Diffusion coefficient of a two-lane exclusion process

Each site of an infinite chain is a rung, with no particle (0), one in the upper (U) or lower (L) lane, or both (2). Strings of adjacent sites change at these rates:
U0 ⇌ 0U: 2 both ways
UL ⇌ 02: 1/2 both ways
20 ⇌ LU: 1/2 both ways
2L ⇌ L2: 1/8 both ways
U ⇌ L: 2 forward, 2/3 back
In equilibrium the sites are independent, and 0, U, L, 2 have probabilities 3/8, 1/8, 3/8, 1/8. Particles are conserved, so there is no gap: if nothing else is conserved, hydrodynamics predicts that a wave of small wave number k relaxes at the rate Dk². Bound the Green–Kubo coefficient D.

Bounds are rounded outwards (lower ones down, upper ones up). Percentages come from the printed bounds, and the one after “at least” is rounded down.

The density is 3/4, and the particle number's variance per site is χ = 7/16. By the Varadhan–Spohn formula, Dχ is the infimum of ΣPc(d + δG)². The sum is over the forward moves, of probability P, rate c and particle displacement d, and δG is the change in any weighted count G of local patterns. G = 0 gives Dχ ≤ (3/64)(2) + (3/64)(1/2) + (3/64)(1/2) + (3/64)(1/8) = 75/512, so D ≤ 75/224.

Upper bounds. Let N count a pattern, with * for any site. Scaling one count optimally removes b²/A, where b = ΣPc·d·δG and A = ΣPc·δG². For G = N(LU) − N(UL), the flux Pc, in units of 1/32768, splits by (d, δG), apart from (0, 0), as (0, −1): 2048, (0, 1): 2048, (1, −2): 435, (1, −1): 1554, (1, 0): 1971, (1, 1): 840. The distinct gains from a pattern of up to 2 sites that contains no 0, alone or less its mirror image:
G | b | A | D ≤
N(UL) | 99/4096 | 179/1024 | 0.3272
N(U2) | 45/4096 | 25/512 | 0.3292
N(L2) | −9/1024 | 761/16384 | 0.3311
N(LU) − N(UL) | −99/2048 | 0.2512 | 0.3136
N(2U) − N(U2) | −45/2048 | 0.09296 | 0.3230
N(2L) − N(L2) | 9/512 | 89/1024 | 0.3267
Together, N(LU) − N(UL), N(2L) − N(L2) and N(2U) − N(U2) have A = [[4115,788,−515], [788,1424,−980], [−515,−980,1523]]/16384 and b = (−99/2048, 9/512, −45/2048). The weights −A⁻¹b = (0.257, −0.219, 0.182) remove b·A⁻¹b, and give D ≤ 0.2885.

Lower bounds. Take other reversible rates a, of either sign, on the same moves, such that forward minus backward rates in a window equal h(window less its last site) − h(window less its first). Then ΣPa·δG = 0 for every G, and Cauchy–Schwarz gives Dχ ≥ (ΣPad)²/Σ(Pa²/c).
With each rule padded to 2 sites (an odd extra site goes on the right), take a = 1 for U0→0U, 1 for UL→02, 1 for 20→LU, 1 for 2L→L2, and otherwise 0. Then h = [U] + [2], where brackets test a pattern. So Dχ ≥ (3/16)²/(75/128), and D ≥ 24/175.
With each rule padded to 3 sites (an odd extra site goes on the right), take a = 18 for U00→0U0, 18 for U0U→0UU, 18 for U0L→0UL, 18 for U02→0U2, 6 for UL0→020, 6 for ULU→02U, 6 for ULL→02L, 6 for UL2→022, 6 for 200→LU0, 6 for 20U→LUU, 6 for 20L→LUL, 6 for 202→LU2, 2 for 2L0→L20, 2 for 2LU→L2U, 2 for 2LL→L2L, 2 for 2L2→L22, 9 for 0UU→0LU, 9 for 0UL→0LL, 12 for 0U2→0L2, −9 for UU0→UL0, 3 for UU2→UL2, −9 for LU0→LL0, 3 for LU2→LL2, −12 for 2U0→2L0, −3 for 2UU→2LU, −3 for 2UL→2LL, and otherwise 0. Then h = 18[U*] − 9[UU] − 9[UL] − 12[U2] + 3[LU] + 3[LL] + 4[L2] + 6[2*]. So Dχ ≥ (3/2)²/(597/32), and D ≥ 0.2756.

Optimizing over all patterns, or all such rates, within a window:
sites | independent choices of a | D ≥ | D ≤ | seconds
2 | 1 | 0.1371 | 0.2885 | <0.01
3 | 3 | 0.2757 | 0.28581 | 0.05
4 | 15 | 0.2784 | 0.28562 | 0.9
5 | 59 | 0.28505 | – | 1

So 0.28505 ≤ D ≤ 0.28562, a width of 0.20% of the upper bound. The uncorrelated estimate G = 0 is too high by at least 17%. With the same rates at other densities (a on 4 sites, G on 3):
density | bound from G = 0 | D ≥ | D ≤
19/140 | 0.4736 | 0.4453 | 0.4522
7/20 | 0.4283 | 0.3757 | 0.3860
5/4 | 0.2188 | 0.1887 | 0.1911
33/20 | 0.1428 | 0.1330 | 0.1335